Sum-rule bounds on the polarizability of cyclic O₃

O₃ is an equilateral triangle in the yz plane with a vertex on the z axis. It has O–O = 1.43 Å. Ĥ is the Coulomb Hamiltonian of 8 electrons (16 more are frozen) in 8 orbitals: 3e′⁴ 1e″⁴ of Hartree–Fock (RHF) in aug-cc-pVDZ, and the 4 virtual combinations spanning their coupled response to an electric field along x. Its rounded integrals define a finite-basis problem, not the continuum one. Energies are in Eh, with totals counted from E(RHF) = −224.273 Eh. The Fock levels are 3e′ −0.649, 1e″ −0.551, v₁ 0.649 and v₂ 0.972. Percentages are uncertified weights of vectors in excitations i → a of the RHF determinant (only the largest are listed).

ψ is the lowest of 468 ¹A₁ states (in C₂v). An excited state n, at ω above it, has strength s = |⟨n|X|ψ⟩|², where X sums the electrons' coordinates. Bound α_xx = 2Σs/ω in atomic units, from the sums m_k = Σsωᵏ, which are expectation values in ψ, and a sharp floor under ω. Bounds are rounded outwards. Widths are taken from the printed bounds; other table entries, intermediate steps and diagnostics use unrounded values.

X takes ψ into 432 excited ¹B₁ states, as 59% 1e″ → v₁ and 41% 3e′ → v₂. The lowest (99% 1e″ → v₁) has ω ≥ Δ = 0.889. Both ψ and Δ come from an untimed diagonalization, and are then verified. The sums are m₀ = 3.12753, m₁ = 3.48785, m₂ = 4.04299 and m₃ = 4.85237. Putting every ω at Δ gives Unsöld's α_xx ≤ 2m₀/Δ = 6.2551/0.889 ≈ 7.04. The mean is a₁ = m₁/m₀ = 1.1152, so by convexity α_xx ≥ 6.2551/1.1152 ≈ 5.60. With the variance b₁² = m₂/m₀ − a₁² ≈ 0.0490, the worst case is a 2×2 matrix with elements a₁, b₁ and a* that has one level at Δ. That needs a* = 0.889 + 0.0490/(1.1152 − 0.889) ≈ 1.106, so α_xx ≤ 6.2551/(1.1152 − 0.0490/1.106) ≈ 5.85. From m₃ the true element is a₂ ≈ 1.126, and 6.2551/(1.1152 − 0.0490/1.126) ≈ 5.8367 is a lower bound again. In general the sums through m_2k fix k Lanczos steps, and α_xx = 2m₀/(a₁ − b₁²/(a₂ − b₂²/…)). As the derivatives of 1/ω alternate in sign, this is too low when cut off after a_k (Gauss), and too high when closed by the a* that puts a pole at Δ (Radau):
k | a_k | b_k | a* | α_xx ≥ | ≤ | width/middle
1 | 1.115 | 0.2214 | 1.106 | 5.60 | 5.85 | 4.4%
2 | 1.126 | 0.1750 | 2.405 | 5.8367 | 5.8395 | 0.048%
3 | 2.766 | 0.8055 | 2.688 | 5.83910 | 5.83934 | 0.0041%

The 3 steps take 1 ms. At k = 2, Gauss puts the rounded strengths 1.601 at 0.899 and 1.526 at 1.342, and Radau 1.520 at 0.889, 1.606 at 1.328 and 0.002 at 2.430. The uncertified spectrum's main lines are 1.52 at 0.889 (99% 1e″ → v₁) and 1.60 at 1.328 (99% 3e′ → v₂). Radau's pole at Δ gives 59% of its bound, and the real level 59% of α_xx. The upper side has 5.9% of the unrounded slack. The oscillator strengths sum to 2m₁ = 6.98, against 8 active electrons.

For comparison, coupled Hartree–Fock with all electrons and all of aug-cc-pVDZ gives α_xx = 9.47 (uncertified). At a frequency ν < 0.889, 2/ω becomes 1/(ω − ν) + 1/(ω + ν). At k = 3, the ν² coefficient of α_xx lies in [5.6940, 5.6973], and α_xx(ν) in:
ν | k = 1 | k = 2 | k = 3
0.27 | [5.95, 6.30] | [6.2858, 6.2913] | [6.29045, 6.29101]
0.53 | [7.24, 8.20] | [8.154, 8.184] | [8.1784, 8.1824]
0.8 | [11.5, 21.9] | [20.6, 21.8] | [21.54, 21.77]

Changing O–O from 1.43 Å, with new orbitals:
O–O | Δ | m₀ | a₁ | b₁ | α_xx at k = 1 | at k = 3
1.20 Å | 0.822 | 2.866 | 1.068 | 0.276 | [5.36, 5.74] | [5.72146, 5.72221]
1.70 Å | 0.912 | 3.340 | 1.077 | 0.137 | [6.19, 6.31] | [6.30607, 6.30619]

So α_xx rises at each step from 1.20 Å to 1.70 Å.